Bounds on ground-state correlations in the spinless t–V model on the distorted diamond chain at n = 2/9

Spinless fermions move on an infinite one-dimensional lattice with sites A, B and C in each cell. Each cell's bonds, with the far end's cell offset in brackets, are of two types:
  α (strong sides): A–B, C–A(1), with t = 1, V = 3
  β (weak sides): A–C, B–A(1), with t = 0.3, V = 0.9
Coordination numbers are 4 for A, and 2 for B and C.

  H = Σ_bonds [−t T_ij + V n_i n_j],

with T_ij = c†_i c_j + h.c. and n_i = c†_i c_i. There are n = 2/9 fermions per site, or 2/3 per cell, and e is the ground-state energy per site. What can be proved about ⟨n(A0) n(B0)⟩ and ⟨n(B0)⟩ and about other local means, in any ground state averaged over the translations and point symmetries of H? Sites are named by position, so B1 is site B of cell 1.

Bounds and proved ranges are rounded outwards (lower ends down, upper ends up). Percentages and ratios come from the printed numbers.

The state's expectation values (moments) have the given density, and obey four more kinds of constraint. Minimizing and maximizing a mean over all symmetric moments that do so is a semidefinite program, whose dual certifies the range.

Positivity: ⟨O†O⟩ ≥ 0 for every O on one bond, and for all linear combinations of the following. Operators are taken from windows: those of radius 0 to 5, counted in bonds, around the sites A0 C0 hold 2, 6, 9, 12, 15 and 18 sites. The largest supplies c_i. That of radius 3 supplies n_i; c†_i c_j; c_i c_j; ñ_i c_j. Here a pair i, j is a bond; ñ_i = n_i − ½. Adjoints are included. Positivity is also imposed for all O on the sites C0 A1 B1 C1 A2 B2. These involve 546 moments and give e ≥ −0.34664.

Energy: a ground state lies below every trial state. Uncorrelated sites, filled at random, have energy 52/405. A Hartree–Fock state with about equal densities on equivalent sites gives e ≤ −0.33425. Matrix-product states of bond dimension 16 and 40 give e ≤ −0.33996 and −0.34001. So the moments' energy is held below −0.34001.

Stationarity: ⟨[H, O]⟩ = 0 for every number-conserving O. A search among O of low degree gave 16 independent equations with no new moments, raising the bound to −0.34649. Examples follow.
O = c†_i c_j − h.c., with i = C1, j = A1, gives after merging equivalent terms
  −0.6⟨n(A1)⟩ + 0.6⟨n(B1)⟩ + ⟨T(B1,C1)⟩ − ⟨T(A1,A2)⟩ + 0.3⟨T(B0,C1)⟩ + ⟨T(C0,C1)⟩ − 3⟨n(B1) T(A1,C1)⟩ + 3⟨n(A2) T(A1,C1)⟩ − 0.9⟨n(B0) T(A1,C1)⟩ − 3⟨n(C0) T(A1,C1)⟩ = 0.
From the best trial state's unrounded means these terms are about −0.1996, 0.1002, 0.2418, −0.2646, −0.0060, 0.1321, 0.0149, 0.0424, −0.0401 and −0.0211, which cancel to four decimals. Without stationarity, the moments found at the lowest and highest ⟨n(A0) n(B0)⟩ make it −0.05 and 0.09.
O = c†_i c_j − h.c., with i = B1, j = A1, gives after merging equivalent terms
  −2⟨n(A1)⟩ + 2⟨n(B1)⟩ + 0.3⟨T(B1,C1)⟩ − 0.3⟨T(A1,A2)⟩ + 0.3⟨T(B0,B1)⟩ + ⟨T(C0,B1)⟩ − 0.9⟨n(C1) T(A1,B1)⟩ + 0.9⟨n(A2) T(A1,B1)⟩ − 0.9⟨n(B0) T(A1,B1)⟩ − 3⟨n(C0) T(A1,B1)⟩ = 0.
From the best trial state's unrounded means these terms are about −0.67, 0.33, 0.07, −0.08, 0.04, 0.30, −0.03, 0.09, −0.04 and −0.01, which cancel to two decimals. Without stationarity, the moments found at the lowest and highest ⟨n(A0) n(B0)⟩ make it 0.02 and −0.03.

Stability: the state is a ground state of H − μN for some chemical potential μ, so ⟨O†[H − μN, O]⟩ ≥ 0. This is imposed for linear combinations of one-site operators from the window of radius 3. Since μ is unknown, they have to conserve N. For Hermitian O it is the sum rule ⟨[O, [H, O]]⟩ ≥ 0:
  O = n(A0) gives 2⟨T(A0,B0)⟩ + 0.6⟨T(A0,C0)⟩ ≥ 0.

The table has the proved ranges as constraints are added, and then as some are weakened again.
constraints | ⟨n(A0) n(B0)⟩ | ⟨n(B0)⟩ | seconds
single bonds and energy | 0.0000 to 0.0201 | 0.0742 to 0.2591 | <0.1
positivity and energy | 0.0000 to 0.0044 | 0.1349 to 0.2013 | 2
+ stationarity | 0.0000 to 0.0029 | 0.1627 to 0.1734 | 2
+ stability | 0.0000 to 0.0029 | 0.1627 to 0.1734 | 2
all four, with the mean-field ceiling −0.33425 | 0.0000 to 0.0048 | 0.1602 to 0.1780 | 2
no energy ceiling | 0.0000 to 0.2223 | 0.1214 to 0.3334 | 2
no energy ceiling and no stability | 0.0000 to 0.2223 | 0.1214 to 0.3334 | 2
For ⟨n(A0) n(B0)⟩, stationarity narrows the range by 34%. With no ceiling it is 77 times as wide. For ⟨n(B0)⟩, stationarity narrows the range by 84%. With no ceiling it is 20 times as wide.

With all constraints, the proved ranges are these, beside uncertified values.
mean | bonds apart | proved range | best trial state | mean field
⟨n(B0)⟩ | 0 | 0.1627 to 0.1734 | 0.1670 | 0.1668
⟨n(A0)⟩ | 0 | 0.319 to 0.342 | 0.333 | 0.333
⟨T(A0,C0)⟩ | 1 | 0.240 to 0.300 | 0.266 | 0.260
⟨T(A0,B0)⟩ | 1 | 0.435 to 0.462 | 0.455 | 0.464
⟨T(C0,B1)⟩ | 2 | 0.248 to 0.314 | 0.296 | 0.312
⟨T(B0,C1)⟩ | 2 | −0.075 to 0.054 | −0.020 | −0.029
⟨T(B0,C0)⟩ | 2 | 0.208 to 0.284 | 0.242 | 0.227
⟨T(B0,B1)⟩ | 2 | 0.102 to 0.158 | 0.132 | 0.138
⟨T(A0,A1)⟩ | 2 | 0.224 to 0.297 | 0.265 | 0.276
⟨n(A0) n(B0)⟩ | 1 | 0.0000 to 0.0029 | 0.0007 | 0.0018
⟨n(A0) n(C0)⟩ | 1 | 0.011 to 0.033 | 0.026 | 0.039
⟨n(C0) n(B1)⟩ | 2 | 0.000 to 0.015 | 0.004 | 0.004
⟨n(B0) n(B1)⟩ | 2 | 0.007 to 0.044 | 0.024 | 0.023
⟨n(B0) n(C0)⟩ | 2 | 0.000 to 0.031 | 0.012 | 0.015
⟨n(B0) n(C1)⟩ | 2 | 0.000 to 0.071 | 0.032 | 0.028
⟨n(A0) n(A1)⟩ | 2 | 0.057 to 0.118 | 0.094 | 0.092

The ranges prove, for instance, ⟨n(A0)⟩ > ⟨n(B0)⟩, ⟨T(A0,B0)⟩ > ⟨T(A0,C0)⟩, ⟨T(C0,B1)⟩ > ⟨T(B0,B1)⟩ and ⟨T(B0,C0)⟩ > ⟨T(B0,B1)⟩. They exclude the mean-field value of ⟨T(A0,B0)⟩ and ⟨n(A0) n(C0)⟩. The energy itself is known to 1.4% of the 0.46841 gained over the uncorrelated sites: −0.34649 ≤ e ≤ −0.34001.